The transverse-field Ising model on a 15-site fragment of the triangular lattice, at Γ = 1

With Pauli matrices on 15 sites, H = C − Γ Σ Xᵢ and C = Σ J ZᵢZⱼ over 24 bonds:
J = 1 on 1–2, 1–3, 2–3, 3–5, 3–6, 4–5, 4–8, 4–9, 5–6, 5–9, 5–10, 6–10, 7–8, 7–11, 8–9, 8–11, 9–10, 9–12, 10–12, 10–13, 12–13, 13–14, 13–15, 14–15
Bound the lowest energy E₀.

Bounds are rounded outwards (lower ones down, upper ones up), and the values g(b) are rounded down before they are summed. Errors come from the printed bounds.

C is least, −10, in 324 configurations, such as {1,2,5,6,7,9,13} down, which frustrates 1–2, 4–8, 5–6, 5–9, 8–11, 10–12, 14–15. So −10 − 15×1 = −25 ≤ E₀ ≤ −15, the energy with every X = 1. Give each site half of its bonds' energy, of size at most ½Σ|J|. Xᵢ anticommutes with that, so E₀ ≥ −6×√(1² + 1²) − 3×√(1² + 1.5²) − 3×√(1² + 2²) − 3×√(1² + 2.5²) ≥ −28.680. That ignores frustration. Sharing out only 0.25C, and bounding the rest by C's minimum, E₀ ≥ −0.75×10 − 6×√(1² + 0.25²) − 3×√(1² + 0.375²) − 3×√(1² + 0.5²) − 3×√(1² + 0.625²) ≥ −23.781.

No off-diagonal element is positive, so E₀ ≥ min Hψ/ψ over configurations, for any ψ > 0 (Barta). Take ψ = r^(C/2) with r = 0.73. If flipping site i raises C by 2bᵢ, then Hψ/ψ = Σ g(bᵢ) with g(b) = −b/2 − 0.73ᵇ, which is at least −2.708 at b = 5, −2.284 at 4, −1.89 at 3, −1.533 at 2, −1.23 at 1, −1 at 0, −0.87 at −1, −0.877 at −2, −1.071 at −3, −1.522 at −4, −2.324 at −5. The worst configuration at each value of C:
C | configurations | down spins of the worst | Hψ/ψ
−10 | 324 | {1,2,5,6,7,9,13} | 2g(4) + 2g(3) + g(2) + 4g(1) + 6g(0) ≥ −20.801
−8 | 1458 | {1,2,5,6,8,13} | 3g(4) + g(3) + 3g(1) + 6g(0) + 2g(−1) ≥ −20.172
−6 | 3348 | {3,4,7,9,10,11} | 2g(4) + 2g(3) + 4g(1) + 4g(0) + 3g(−2) ≥ −19.899
−4 | 4536 | {3,4,7,10} | g(5) + g(4) + g(3) + g(2) + 2g(1) + 4g(0) + 2g(−1) + 3g(−2) ≥ −19.246
−2 | 5076 | {1,4,6,7,9,11} | g(4) + 2g(3) + g(2) + 2g(1) + 4g(0) + 2g(−1) + 2g(−2) + g(−4) ≥ −19.073
0 | 5400 | {1,2,5,6,8} | 2g(4) + g(3) + 2g(1) + 4g(0) + 2g(−1) + 2g(−2) + g(−3) + g(−4) ≥ −19.005
2 | 4260 | {1,6,7,13} | g(4) + g(3) + 2g(2) + 5g(0) + 2g(−1) + g(−2) + 2g(−3) + g(−5) ≥ −19.323
4 | 3240 | {3,7,13} | 2g(4) + g(2) + 5g(0) + 2g(−1) + g(−2) + 3g(−3) + g(−5) ≥ −19.255
6 | 2380 | {3,4,7} | g(4) + g(3) + g(2) + 4g(0) + 2g(−1) + 2g(−2) + 2g(−3) + g(−4) + g(−5) ≥ −19.189
8 | 1212 | {1,7,13} | g(4) + 2g(2) + 4g(0) + g(−1) + 2g(−2) + 3g(−3) + 2g(−5) ≥ −19.835
10 | 828 | {1,4,7} | g(3) + 2g(2) + 3g(0) + 3g(−2) + 4g(−3) + g(−4) + g(−5) ≥ −18.717
12 | 392 | {1,7,14} | 3g(2) + 3g(0) + 3g(−2) + 3g(−3) + 3g(−5) ≥ −20.415
14 | 156 | {1,6} | g(3) + g(2) + 2g(0) + 4g(−2) + 4g(−3) + 2g(−4) + g(−5) ≥ −18.583
16 | 120 | {1,7} | 2g(2) + 2g(0) + 4g(−2) + 3g(−3) + g(−4) + 3g(−5) ≥ −20.281
18 | 12 | {4} | g(3) + 7g(−2) + 4g(−3) + 2g(−4) + g(−5) ≥ −17.681
20 | 24 | {1} | g(2) + g(0) + 5g(−2) + 3g(−3) + 2g(−4) + 3g(−5) ≥ −20.147
24 | 2 | {} | 6g(−2) + 3g(−3) + 3g(−4) + 3g(−5) ≥ −20.013
So Barta's bound is E₀ ≥ −20.801.

The eigenvector certifies −18.97228 ≤ E₀ ≤ −18.97227. It has mean X ≈ 0.81, and weight ≈ 0.26 on the 324 minima of C. Optimized Barta and Rayleigh bounds, with sizes counted after symmetry, and errors from that upper end relative to the 3.97227 that it gains below −15:
  log ψ ∝ C (1 parameter): −20.770 (45%) and −18.782 (4.8%)
  a weight per bond (7 parameters, 0.1 s): −20.199 (31%) and −18.844 (3.2%)
  + ZᵢZⱼ at distance 2 (14 parameters, 0.5 s): −19.461 (12%) and −18.953 (0.49%)
  + all ZᵢZⱼ (23 parameters, 0.4 s): −19.340 (9.3%) and −18.9634 (0.22%)
  + any function of each bᵢ (29 parameters, 1 s): −19.144 (4.3%) and −18.9691 (0.080%)
Minimizing ⟨H⟩ subject only to ⟨O†O⟩ ≥ 0 needs no enumeration. It gives −19.617 (16%; 73 moments) with O spanned by 1 and single Paulis, −19.613 (16%; 196 moments) with bond ZZ too and −19.006 (0.85%; 1413 moments, 3 s) with all bond strings.

The two simple lower bounds at other fields, each retuned, with wC shared out among the sites and the rest bounded by C's minimum:
Γ | w | anticommutation ≥ | r | Barta ≥ | E₀ ≤
0.25 | 0.05 | −13.46 | 0.543 | −12.25 | −11.50
3 | 0.8 | −51.34 | 0.8673 | −47.98 | −46.67
10 | 1 | −152.16 | 0.9533 | −151.09 | −150.56